Four-photon Rabi model: can a converged truncation be trusted?

A doublet (σz = ±1, σ₊ = σ₋† = |↑⟩⟨↓|) couples to an untruncated oscillator a. In units of a's quantum,
H = a†a + σz + 0.01(a⁴ + a†⁴)(σ₊ + σ₋).
Among the states that H connects to |0,↓⟩ (no quanta), the lowest level seems to settle when a few are kept. Is that plateau the sector's ground energy?

Bounds are rounded outwards (lower ones down, upper ones up).

a⁴σ₊ annihilates |0,↓⟩, and a†⁴σ₊ and a†⁴σ₋ alternately generate |0,↓⟩, |4,↑⟩, |8,↓⟩, |12,↑⟩, |16,↓⟩, …. In this chain d(n) = ⟨n|H|n⟩ and β(n) = ⟨n−1|H|n⟩², counting sites from 0.
|8j,↓⟩: d(2j) = 8j − 1, β(2j) = 0.0001(8j)(8j−1)(8j−2)(8j−3).
|8j+4,↑⟩: d(2j+1) = (8j+4) + 1 = 8j + 5, β(2j+1) = 0.0001(8j+4)(8j+3)(8j+2)(8j+1).
Thus d = −1, 5, 7, 13, 15, 21, 23, 29, … and β = 0, 0.0024, 0.168, 1.188, 4.368, 11.628, 25.5024, 49.14, ….

Cut after sites 1, 2, 3, 4, 6 and 8, the chain gives the upper bounds −1.00039997, −1.00040137, −1.00040139, −1.00040139, −1.00040139 and −1.00040139.

Further along, a flat wave of alternating sign has about this energy:
n | (d(n) + d(n+1))/2 | β(n+1) | β(n+2) | mean d minus both √β
2 | 10 | 1.188 | 4.368 | 6.82
4 | 18 | 11.628 | 25.5024 | 9.54
10 | 42 | 325.8024 | 466.992 | 2.34
20 | 82 | 4630.8024 | 5596.536 | −60.9
40 | 162 | 69722.4024 | 76845.384 | −379
100 | 402 | 2624562.0024 | 2730458.808 | −2870

Far out, d grows as 8j and √β as 0.64j². Put the amplitudes 1, −1, … on the 2 sites from n = 2j, which have one link between them. The energy is (Σd − 2Σ√β)/2:
j | Σd | Σ√β ≥ | energy ≤
2 | 36 | 3.4 | 14.6
10 | 164 | 68.04 | 14.0
20 | 324 | 264.04 | −102.0
40 | 644 | 1040.04 | −718.0
200 | 3204 | 25680.04 | −24078.0
Its leading term is (0 − 2·0.64/2)j² ≈ −0.640j², which tends to −∞. So H has no lower bound in this sector, and −1.00040139 is not a ground-state energy.

Longer cuts give −1.00040139 after site 12, −21.67 after site 20 and −267 after site 40.